Cutting a 12-site piece of the triangular lattice into fragments: lower bounds in the Hubbard model

The sites, with one orbital each, lie on a triangular grid:

   1   2
 3   4   5       6   7
       8   9  10  11
        12

The 19 nearest-neighbour bonds are 1–2, 3–4–5, 6–7, 8–9–10–11, 1–3, 1–4, 2–4, 2–5, 4–8, 5–8, 5–9, 6–10, 6–11, 7–11, 8–12 and 9–12. The Hamiltonian is H = −t Σ hᵢⱼ + U Σ nᵢ↑nᵢ↓, where hᵢⱼ = Σσ (c†ᵢσ cⱼσ + h.c.) hops along a bond. Here t = 1 and U = 2, so energies are in units of t.

We bound E₀, the lowest energy of this finite lattice model with 10 electrons, using interacting pieces of at most six sites.

Bounds are rounded outwards (lower ones down, upper ones up, after a tiny safety margin that can shift even round values), unless marked “about”. Gaps and percentages come from the printed numbers.

From above, the best determinant found, which breaks spin symmetry with |n↑ − n↓| up to 0.44, gives −13.649 and a Lanczos vector of spin 0 over 627,264 determinants gives E₀ ≤ −14.294, with a hopping energy of −17.2. For a lower bound, put xᵢ = nᵢ − 1 and qᵢ = xᵢ²/2. Since Σxᵢ = −2, the on-site terms equal 2Σqᵢ − 2, and any multiple μ(Σxᵢ + 2) can be subtracted. If H is cut into pieces, E₀ is at least the sum of their lowest eigenvalues, each taken over all electron numbers N and spins S (Anderson's bound).

Start with the bonds. Each term is shared equally among those of the 19 pieces that contain it. Here μ = −3, which leaves a constant of 4. Like pieces share a row.

piece | how many | N, S | energy ≥
−h₁₂ + (2/3)(q₁ + q₂) + x₁ + x₂ | 4 | 2, 0 | −1.695
−h₁₃ + (2/3)q₁ + q₃ + x₁ + (3/2)x₃ | 3 | 1, 1/2 | −1.848
−h₁₄ + (2/3)q₁ + 0.4q₄ + x₁ + 0.6x₄ | 2 | 2, 0 | −1.782
−h₂₅ + (2/3)q₂ + (1/2)q₅ + x₂ + (3/4)x₅ | 2 | 2, 0 | −1.742
−h₃₄ + q₃ + 0.4q₄ + 1.5x₃ + 0.6x₄ | 1 | 2, 0 | −1.820
−h₄₅ + 0.4q₄ + 0.5q₅ + 0.6x₄ + 0.75x₅ | 2 | 2, 0 | −1.793
−h₅₈ + (1/2)(q₅ + q₈) + (3/4)(x₅ + x₈) | 3 | 2, 0 | −1.766
−h₈,₁₂ + (1/2)q₈ + q₁₂ + (3/4)x₈ + (3/2)x₁₂ | 2 | 1, 1/2 | −1.781

So E₀ ≥ 4 − 4×1.695 − 3×1.848 − 2×1.782 − 2×1.742 − 1.820 − 2×1.793 − 3×1.766 − 2×1.781 = −29.638. The pieces' ground states disagree: ⟨q₃⟩ is 0.241 in {3, 4} but 0.291 in {1, 3} (the symmetry-averaged trial state has 0.174). Moving a little of a term to the piece where it contributes the higher energy raises the sum.

The next table tunes the shares, then adds a free-electron piece that spans the whole graph (its minimum is −Σ|one-electron levels|), and then lets overlapping pieces trade terms Sᵢ·Sⱼ, xᵢxⱼ and longer hops that cancel in the sum. Each entry has its own tuned μ. A piece that lies inside a larger one is dropped. A linking piece is a bond that those rings miss, with its neighbours if that makes at most six.

pieces | how many | sites in each | equal | tuned | free piece | trades | gap/hopping energy | seconds
bonds | 19 | 2 | −29.61 | −29.21 | −16.94 | −16.94 | 15% | 1.3
stars (a site and its neighbours) | 6 | 4–6 | −16.45 | −15.11 | −15.02 | −14.84 | 3.2% | 5.4
connected triples | 30 | 3 | −23.14 | −20.27 | −16.37 | −15.93 | 9.5% | 7.3
triangles with linking pieces | 9 | 2–3 | −21.57 | −21.08 | −16.45 | −16.45 | 13% | 1.6
connected sets of four | 46 | 4 | −21.90 | −16.03 | −15.42 | −15.17 | 5.1% | 51
fused triangles (joined in pairs where they share a bond) with linking pieces | 7 | 2–4 | −17.61 | −16.60 | −15.47 | −15.37 | 6.3% | 1.7

For the stars, the three steps remove 62%, 4% and 8% of the equal shares' gap. Without the free piece, the tuned bonds, connected triples and triangles with linking pieces do worse than simply dropping U, which gives about −17.90.

Here is a whole certificate on the stars, with the shares from the column “free piece” rounded. Here μ = −0.1, which leaves a constant of −1.8. One piece is left with no terms. A piece's slack is its mean in the trial state less its bound.

piece | copies | N, S | energy ≥ | slack
−0.83h₁₂ − 0.91h₁₃ − 0.75(h₁₄ + h₂₄) − 0.69h₂₅ − 0.81h₃₄ − 0.54h₄₅ − 0.42h₄₈ − 0.24h₅₈ + 2(q₁ + q₂ + q₃) + 1.92q₄ + 1.7q₅ + 0.15q₈ + 0.11x₁ + 0.18x₂ + 0.1x₃ + 0.21x₅ + 0.07x₈ | 1 | 6, 0 | −3.631 | 0.181
0.02q₅ | 1 | 1, 1/2 | −0.001 | 0.005
−0.07h₄₅ − 0.17(h₄₈ + h₅₈) − 0.13(h₅₉ + h₉,₁₂) − 0.16h₈₉ − 0.32h₈,₁₂ + 0.08q₄ + 0.21q₅ + 0.92q₈ + 0.13q₉ + 0.7q₁₂ + 0.05x₄ − 0.01x₅ + 0.09x₈ − 0.05x₉ + 0.07x₁₂ | 1 | 4, 0 | −0.694 | 0.094
−0.28h₅₈ − 0.41h₅₉ − 0.46h₈₉ − 0.42h₈,₁₂ − 0.57h₉,₁₀ − 0.59h₉,₁₂ + 0.07q₅ + 0.93q₈ + 1.87q₉ + 0.95q₁₀ + 1.3q₁₂ − 0.05x₅ + 0.01x₈ + 0.12x₉ + 0.28x₁₀ + 0.11x₁₂ | 1 | 4, 1 | −1.673 | 0.192
−0.87(h₆₇ + h₇,₁₁) − 0.75(h₆,₁₀ + h₁₀,₁₁) − 0.93h₆,₁₁ + 2(q₆ + q₇ + q₁₁) + 1.05q₁₀ + 0.16(x₆ + x₁₁) + 0.03x₇ − 0.31x₁₀ | 1 | 4, 0 | −2.809 | 0.072
−0.17h₁₂ − 0.09h₁₃ − 0.25(h₁₄ + h₂₄ + h₆,₁₀ + h₁₀,₁₁) − 0.31(h₂₅ + h₅₈) − 0.19h₃₄ − 0.39h₄₅ − 0.41h₄₈ − 0.46h₅₉ − 0.13(h₆₇ + h₇,₁₁) − 0.07h₆,₁₁ − 0.38h₈₉ − 0.26h₈,₁₂ − 0.43h₉,₁₀ − 0.28h₉,₁₂ − 0.01x₁ − 0.08(x₂ + x₁₂) + 0.05x₄ − 0.05x₅ − 0.06(x₆ + x₁₁) + 0.07x₇ − 0.07x₈ + 0.03x₉ + 0.13x₁₀ | 1 | free | −4.420 | 0.191

So E₀ ≥ −1.8 − 3.631 − 0.001 − 0.694 − 1.673 − 2.809 − 4.420 = −15.028. The slacks add up to 0.735, which is this certificate's gap up to rounding, and 26% of that lies in the piece on {5, 8, 9, 10, 12}. The best entry in the table of all the cuts gives −14.84 ≤ E₀ ≤ −14.294.